Temple's bound for H₉⁸⁺ as a centred tetrahedron with a larger concentric inverted tetrahedron

Nucleus 1 (charge 1) is at the origin; nuclei 2–5 (charge 1) are 2 from the origin along (1,1,1), (1,−1,−1), (−1,1,−1) and (−1,−1,1); nuclei 6–9 (charge 1) are 3 from the origin along (−1,−1,−1), (−1,1,1), (1,−1,1) and (1,1,−1). They are held fixed. An electron in ℝ³, at distances r₁, …, r₉ from them, has H = −½Δ − 1/r₁ − … − 1/r₉ in atomic units. We enclose its ground energy E from a trial function's mean ⟨H⟩ and variance σ².

Bounds are rounded outwards (lower ones down, upper ones up), and gaps come from the printed numbers. Each basis's ⟨H⟩ and Eckart's numerator are rounded up, and ρ and Eckart's denominator down.

The point group Td makes the sites within {2–5} and {6–9} equivalent. The distances, which the sums use unrounded, are
site | to 1 | to 2–5 | to 6–9 | others' charge/distance, summed | ⟨H⟩ in its 1s orbital
1 | – | 2 (×4) | 3 (×4) | 3.33 | −3.71
2 | 2 | 3.27 (×3) | 3 (×3), 5 | 2.62 | −3.08
6 | 3 | 3 (×3), 5 | 4.90 (×3) | 2.15 | −2.63

The ground state has no node, so the group leaves it unchanged, and all trial functions below are invariant too. If ρ is at most the next level of that symmetry, then ⟨(H−E)(H−ρ)⟩ ≥ 0, so E ≥ ⟨H⟩ − σ²/(ρ − ⟨H⟩) once ⟨H⟩ < ρ. Birman–Schwinger with N Sturmian shells on each of the 9 sites and a bounded tail certifies these floors under the first three such levels:
N | lowest | second | third | time
2 | −6.76 | −6.73 | −6.70 | 20 ms
4 | −4.04 | −3.45 | −3.40 | 20 ms
6 | −3.84 | −2.85 | −2.60 | 30 ms
8 | −3.82 | −2.77 | −2.44 | 40 ms
12 | −3.81 | −2.75 | −2.39 | 0.2 s
20 | −3.800 | −2.740 | −2.369 | 4.2 s
So take ρ = −2.74.

As a first trial function u, add up
3e^(−0.12r₁²) + 10e^(−0.6r₁²) + 5e^(−4r₁²);
e^(−0.6rᵢ²) + 2e^(−4rᵢ²) for i = 2–5.
With T = −½Δ and V = T − H, normalized u has ⟨T⟩ = 0.475, ⟨V⟩ = 4.197, ‖Tu‖² = 0.851, 2⟨Tu,Vu⟩ = 5.507 and ⟨V²⟩ = 18.887. So ⟨H⟩ is in [−3.723, −3.722] and σ² = ‖Hu‖² − ⟨H⟩² ≈ 0.851 − 5.507 + 18.887 − 13.860, from unrounded integrals, is at most 0.372, which gives E ≥ −3.723 − 0.372/0.982 ≥ −4.11.

Now give each site Gaussians with exponents 0.03×2.5ʲ, j = 0–31 for s, 1–10 for p, 1–6 for d and 2–4 for f, and keep their combinations of that symmetry; the interval integrals take 16 s. Temple uses the Ritz vector, and Lehmann's bound is Temple's maximized over the basis, which grows in j or in angular momentum, whichever gives the smaller σ². The split is the percentage of σ² within 0.1 of a site, from 0.1 to 1, and beyond 1 (uncertified).
basis | size | ⟨H⟩ | σ² ≤ | split | Temple | Lehmann | its gap/(−E)
s, j≤3 | 12 | −3.744 | 0.473 | 37/55/8 | −4.22 | −4.12 | 9.9%
s, j≤6 | 21 | −3.795 | 0.273 | 83/16/1 | −4.06 | −3.98 | 4.9%
s, j≤10 | 33 | −3.7970 | 0.0623 | 81/14/5 | −3.856 | −3.846 | 1.3%
s, j≤15 | 48 | −3.7970 | 0.0172 | 33/50/17 | −3.814 | −3.812 | 0.39%
sp, j≤15 | 68 | −3.79867 | 0.00655 | 81/13/6 | −3.8049 | −3.8038 | 0.14%
sp, j≤20 | 83 | −3.79867 | 0.00182 | 31/46/23 | −3.8004 | −3.8001 | 0.038%
spd, j≤20 | 95 | −3.798795 | 0.000770 | 70/19/11 | −3.79953 | −3.79942 | 0.016%
spd, j≤25 | 110 | −3.798795 | 0.000300 | 24/48/28 | −3.79908 | −3.79902 | 0.0059%
spdf, j≤25 | 125 | −3.7988131 | 8.59×10⁻⁵ | 70/19/11 | −3.798895 | −3.798882 | 0.0018%
spdf, j≤31 | 143 | −3.7988131 | 3.52×10⁻⁵ | 27/47/26 | −3.798847 | −3.798835 | 0.00058%
In the last row Temple's bound is 3.52×10⁻⁵/1.06 ≈ 3.3×10⁻⁵ under ⟨H⟩, and beats the Sturmian floor −3.800.

Raising the top exponent from 7.3 to 286 divides σ² by 4.4 and lifts Temple's bound by 0.20, while the unrounded ⟨H⟩ moves by 0.002. A missing cusp costs variance in proportion to (charge × ψ)² at the site. The best ψ has |ψ| = 0.62 at {1}, |ψ| = 0.16 at {2–5} and |ψ| = 0.032 at {6–9}, which, counting every site, predicts shares of 78%, 21% and 1%; within 0.1 of the sites, the row s, j≤6 has 79%, 20% and 1%.

Leaving out some of the 143 functions moves the two unrounded bounds as follows:
left out | ⟨H⟩ rises by | Lehmann falls by
j>10 | 6.6×10⁻⁶ | 0.037
exponents up to 0.075 | 9.3×10⁻⁸ | 9.6×10⁻⁷
p | 0.00051 | 0.0035
d | 2.9×10⁻⁵ | 0.00027
f | 1.8×10⁻⁵ | 0.00013
those on {1} | 0.027 | 0.0066
those on {2–5} | 0.0071 | 0.012
those on {6–9} | 0.00059 | 0.00028

The second level's floor from N = 2, −6.73, is under E itself and can't serve as ρ. With ρ = −3.45 from N = 4, Temple's last gap would be 0.00010 in place of 3.3×10⁻⁵. Ignoring symmetry, ρ couldn't exceed the first excited level, about −3.093 (uncertified), which would widen the gap at least 1.5-fold. Lehmann's method with two levels under ρ = −2.37 gives E ≥ −3.798830. Its floor for the second level of this symmetry, with the second Ritz value, puts that level in [−2.73797, −2.73785], which is [1.06084, 1.06098] above E. By Eckart's inequality, at most (⟨H⟩ − E)/(ρ − E) ≤ 1.7×10⁻⁵/1.05 ≤ 1.7×10⁻⁵ of the last Ritz vector's squared norm lies outside the true state. Altogether −3.79883 ≤ E ≤ −3.7988131.